A lower bound from overlapping impurity models for a C₁₄H₁₄ non-Kekulé diradical with one hexagon in the Hubbard model

The molecule is C₁₄H₁₄, with the SMILES [CH2]C(=C)C(C([CH2])=C)=C1C=CC=CC1=C. Its 14 carbons, numbered in that order, have one π orbital each, and the 14 bonds are 1–2–3, 4–5–6, 8–9–…–14, 2–4, 4–8, 5–7 and 8–13. The Hamiltonian is H = −t Σ hᵢⱼ + U Σ nᵢ↑nᵢ↓, where hᵢⱼ = Σσ (c†ᵢσ cⱼσ + h.c.) hops along a bond. Here t = 1 and U = 3, so energies are in units of t.

We bound E₀, the lowest energy of this finite lattice model with 14 π electrons, by writing H as small impurity models plus free electrons.

Bounds are rounded outwards (lower ones down, upper ones up). Gaps and their percentages come from the printed numbers.

The Hückel levels are ±2.354, ±1.914, ±1.414, ±1.261, ±1.071, ±0.232 and 0 (twice), so 14 free electrons leave an open shell, with two in the two orbitals at 0. The best determinant found, with Sᶻ = 1, gives −8.093 and a matrix-product state of bond dimension 320 gives E₀ ≤ −9.182. The difference, 1.089, serves as the correlation energy.

Let P be the spin-summed density matrix of free electrons at a temperature τ. For τ = 0.7, the best of seven tried for single atoms, the chemical potential is 0.00 and the occupations, each rounded from its full value, are 1.93, 1.88, 1.77, 1.72, 1.64, 1.16, 1.00 (×2), 0.84, 0.36, 0.28, 0.23, 0.12 and 0.07. In P, atom i is tied to just one other orbital, its bath fᵢ ∝ Σ Pᵢⱼcⱼ over j ≠ i. Since 3n↑n↓ = 1.5(n − 1)² + 1.5(n − 1), we take from H, for each atom, the two-orbital piece 1.5(nᵢ − 1)² − vΣσ(c†ᵢσfᵢσ + h.c.), with fᵢ normalized. What remains has no interaction, and the lowest energies of all the parts add up to a lower bound, although the fᵢ overlap. A piece's lowest energy is 0.75 − √(0.5625 + 4v²). Below, fᵢ is row i of 100P, rounded and without its smallest entries, for the first of the equivalent atoms; v is tuned; and the slack is the piece's mean in the symmetry-averaged trial state less its bound.

atoms | fᵢ ∝ | v | energy ≥ | slack
1, 3, 6, 7 | 50c₂ − 5c₈ − 4c₅ | 0.31 | −0.2231 | 0.110
2, 5 | 50c₁ + 50c₃ + 41c₄ − 4c₆ − 4c₇ − 4c₉ − 3c₁₃ | 1.01 | −1.4048 | 0.128
4 | 43c₈ + 41c₂ + 41c₅ − 5c₁₄ − 4c₁₀ − 3c₁₂ | 0.46 | −0.4370 | 0.171
8 | 47c₉ + 43c₄ + 42c₁₃ − 9c₁₁ − 5c₁ − 5c₃ − 5c₆ − 5c₇ | 0.65 | −0.7509 | 0.125
9 | 51c₁₀ + 47c₈ − 10c₁₂ − 4c₂ − 4c₅ − 4c₁₄ | 0.54 | −0.5649 | 0.094
10 | 51c₉ + 50c₁₁ − 9c₁₃ − 4c₄ | 0.6 | −0.6651 | 0.097
11 | 51c₁₂ + 50c₁₀ − 9c₈ − 5c₁₄ | 0.53 | −0.5485 | 0.086
12 | 51c₁₁ + 45c₁₃ − 10c₉ − 3c₄ | 0.54 | −0.5649 | 0.100
13 | 51c₁₄ + 45c₁₂ + 42c₈ − 9c₁₀ − 3c₂ − 3c₅ | 0.79 | −0.9990 | 0.107
14 | 51c₁₃ − 5c₄ − 5c₁₁ − 4c₉ | 0.38 | −0.3178 | 0.113

The 14 pieces add up to at least −8.5501. H's one-body matrix less theirs has eigenvalues e = ±0.766, ±0.368, ±0.060, ±0.044, ±0.005, ±0.001 and 0 (twice), and the remainder is Σ e(n − 1) over those orbitals. With 14 electrons Σ e(n − 1) is at least −2.489, so E₀ ≥ −2.489 − 8.5501 = −11.0391. The 14 pieces' slacks add up to 1.589, which is 86% of the 1.8571 between this and the upper bound.

With P unrounded, τ sets how far the baths reach. A piece can also be a bond with its baths (orthogonalized to it and each other), any one-body terms and tuned shares of U. Each bound is found and verified in about 0.2 s for atoms and 0.8 s for bonds, and gaps are shares of the correlation energy.

τ | neighbours' share of Σ Pᵢⱼ², i ≠ j | E₀ ≥ from 14 atoms | gap | E₀ ≥ from 14 bonds | gap
0.1 | 88% | −12.026 | 261% | −10.042 | 79%
0.2 | 92% | −11.538 | 216% | −9.969 | 72%
0.3 | 94% | −11.270 | 192% | −9.952 | 71%
0.5 | 97% | −11.063 | 173% | −9.844 | 61%
0.7 | 98% | −11.046 | 171% | −9.770 | 54%
1 | 99% | −11.119 | 178% | −9.749 | 52%
2 | 99.9% | −11.308 | 195% | −9.903 | 66%

At τ = 1, the 19 connected triples with their baths (up to six orbitals, 38 s) give E₀ ≥ −9.517, a gap of 31%. Without baths, the bounds and gaps are −16.496 (672%) for atoms, −14.133 (455%) for bonds, −11.776 (238%) for triples and −10.035 (78%) for connected sets of four. At best, −9.517 ≤ E₀ ≤ −9.182. At other U, the best of those temperatures give:

U | best determinant | E₀ ≤ | τ | E₀ ≥ from atoms | gap | τ | E₀ ≥ from bonds | gap
1 | −13.306 | −13.532 | 0.2 | −14.304 | 342% | 0.1 | −13.701 | 75%
2 | −10.433 | −11.113 | 0.5 | −12.564 | 213% | 0.7 | −11.544 | 63%
4 | −6.446 | −7.678 | 1 | −9.758 | 169% | 1 | −8.317 | 52%
8 | −3.427 | −4.394 | 2 | −6.281 | 195% | 2 | −4.951 | 58%